Ground-state conditions on ⟨X⟩ for the transverse-field Ising ferromagnet on a six-coordinated trigonal net, J = (−1, −0.2, −1), h = 2

Spins 1/2 with Pauli matrices X, Y, Z sit on an infinite six-coordinated trigonal net. Its 3D cell has six sites (A1 to A6), and A2(0,1,0) is A2 shifted by (0,1,0) cells. Each cell's 18 bonds form three symmetry classes:
class 1, J₁ = −1: A1–A2, A1–A2(0,1,0), A3–A4, A3–A4(1,0,0), A5–A6(0,1,0), A5–A6(0,1,−1) (making chains)
class 2, J₂ = −0.2: A1–A5, A1–A5(1,0,0), A2–A3, A2–A3(0,0,−1), A4–A6, A4–A6(0,1,0) (making chains)
class 3, J₃ = −1: A1–A2(1,0,0), A1–A2(0,1,−1), A3–A4(0,0,1), A3–A4(1,−1,0), A5–A6, A5–A6(1,1,−1) (making chains)
H = Σ J ZᵢZⱼ − h Σ Xᵢ counts each bond once, with h = 2. Bound x, the mean of ⟨X⟩ over the sites, from both sides, for every periodic state that has the least energy per site, e.

Bounds and ranges are rounded outwards (lower ends down, upper ends up). Widths and percentages come from the printed numbers.

Let z₁, z₂, z₃ be the means of ⟨ZZ⟩ over each class and x that of ⟨X⟩ over the sites. Then e = −z₁ − 0.2 z₂ − z₃ − 2x. A ground state is stationary, ⟨[H, O]⟩ = 0 for any local O. It is also stable, ⟨P†[H, P]⟩ ≥ 0, as no local operator P can lower its energy (Bratteli–Kishimoto–Robinson). Both conditions are linear in the state, so they survive averaging over symmetries.

Call A1 site 0 and its neighbours A2, A2(0,1,0), A5, A5(1,0,0), A2(1,0,0), A2(0,1,−1) sites 1 to 6. Then
  [H, Z₀]/2i = 2Y₀
  [H, Y₀]/2i = −2Z₀ + X₀Z₁ + X₀Z₂ + 0.2 X₀Z₃ + 0.2 X₀Z₄ + X₀Z₅ + X₀Z₆
For P = aZ₀ + ibY₀, stability reads a²(2x) + 2ab(2) + b²(2x + 2z₁ + 0.4 z₂ + 2z₃) ≥ 0 for all real a and b. So x > 0 and, since |⟨ZZ⟩| ≤ 1, the determinant gives 2x² + 4.4 x ≥ 2. That alone proves x ≥ 0.386.
Stationarity of Y₀Z₁, with equivalent strings merged, is
  x + 2⟨Y₀Y₁⟩ − 2z₁ + ⟨X₀Z₁Z₂⟩ + 0.2 ⟨X₀Z₁Z₃⟩ + 0.2 ⟨X₀Z₁Z₄⟩ + ⟨X₀Z₁Z₅⟩ + ⟨X₀Z₁Z₆⟩ = 0.

Any state bounds e from above. These repeat a unit along the given cell vectors, perhaps with commuting or disjoint gates on top, so that interval arithmetic can evaluate them on the infinite lattice.
optimized unit | repeated by | e ≤
six unentangled spins | (1,0,0) (0,1,0) (0,0,1) | −2.6545
six spins with 18 commuting gates exp(−iθSᶻSᶻ), one a bond, in local axes | (1,0,0) (0,1,0) (0,0,1) | −2.6609
one 16-site and one 8-site cluster | (1,0,1) (1,0,−1) (0,2,0) | −2.6576
one 16-site and one 8-site cluster joined by six 4-site gates | (1,1,−1) (1,−1,1) (1,−1,−1) | −2.6601

The matrix ⟨P†Q⟩ over any list of operators is positive semidefinite in every state. A ground state averaged over symmetries keeps its energy, so entries can be equated under translations and 6 point operations, and many vanish or coincide by spin symmetries and time reversal. Optimizing over the remaining entries, or moments, is a semidefinite program, whose dual certificate is verified in interval arithmetic. The list is centred on A1, with 1 included, and reach is the sum of an operator's sites' distances from the centre, in bonds. This positivity uses X, Y, Z to reach 1 (21); H's own bond strings to reach 1 (6); other Pauli strings on bonds to reach 1 (48). Stability uses X, Y, Z to reach 1 (21); bond strings to reach 1 (54). The equations come from those short products O of two listed operators whose commutator needs no new moment. Each row minimizes and maximizes x, and also e where no trial energy is assumed.
row | constraints | moments | equations | x | width, of the possible 2 | e | seconds for x
1 | positivity, and e at most the unentangled state's | 154 | 0 | 0.362 to 0.676 | 16% | ≥ −2.6978 | <0.1
2 | positivity, and e at most the best trial state's | 154 | 0 | 0.374 to 0.664 | 15% | ≥ −2.6978 | <0.1
3 | positivity and stationarity, with no trial state | 154 | 6 | −0.960 to 0.960 | 96% | −2.6975 to 2.6975 | <0.1
4 | row 3, and stability for P on one site | 154 | 6 | 0.451 to 0.960 | 25% | −2.6975 to −2.0044 | 0.1
5 | row 3, and stability for sums of one-site operators | 280 | 32 | 0.453 to 0.920 | 23% | −2.6921 to −2.1338 | 0.1
6 | row 5, with bond strings in those sums | 1038 | 122 | 0.466 to 0.914 | 22% | −2.6753 to −2.1998 | 2
7 | row 6 without stationarity | 1038 | 0 | 0.465 to 0.921 | 23% | −2.6762 to −2.1814 | 2
8 | row 6, and e at most the best trial state's | 1038 | 122 | 0.466 to 0.530 | 3.2% | ≥ −2.6753 | 2
9 | row 8 with longer lists | 3010 | 123 | 0.466 to 0.495 | 1.5% | ≥ −2.6684 | 29

Row 9 takes X, Y, Z to reach 2 (99); H's own bond strings to reach 3 (36) for positivity. The trial energy alone (row 2) leaves a window of 0.29, stability and stationarity alone (row 6) leave 0.448, and together (row 8) they leave 0.064. With no wavefunction at all, the conditions prove e ≤ −2.1998, which is weaker than even the unentangled state.

The rows' certificates aren't printed. Row 9 gives the best lower bound on e, and a trial state the best upper one. So −2.6684 ≤ e ≤ −2.6609, which is 0.0064 to 0.0139 below the unentangled state's −2.6545. Quantum Monte Carlo on 1296 sites at temperature 1/10 gives an uncertified −2.6614 ± 0.0007.
The result is 0.466 ≤ x ≤ 0.495, from row 9. The unentangled state has 0.455, which is ruled out, and the best trial state has 0.467. Row 8 also bounds other symmetry-averaged means:
mean | proved range
z₁ | 0.727 to 0.789
z₂ | 0.658 to 0.783
z₃ | 0.727 to 0.789
ZZ on A1–A3(0,1,−1) (2 steps apart) | 0.655 to 0.785
ZZ on A1–A3 (2 steps apart) | 0.645 to 0.785

At other fields, row 6 needs no trial state to give:
h | x | e | width of e's range, relative to its lower end
0.5 | 0.113 to 0.742 | −2.2285 to −0.7465 | 67%
1 | 0.228 to 0.820 | −2.3148 to −1.2459 | 46%
1.5 | 0.346 to 0.877 | −2.4620 to −1.7258 | 30%
2.5 | 0.588 to 0.938 | −2.9610 to −2.6749 | 9.7%
3 | 0.709 to 0.954 | −3.3170 to −3.1534 | 4.9%
4 | 0.892 to 0.972 | −4.1767 to −4.1209 | 1.3%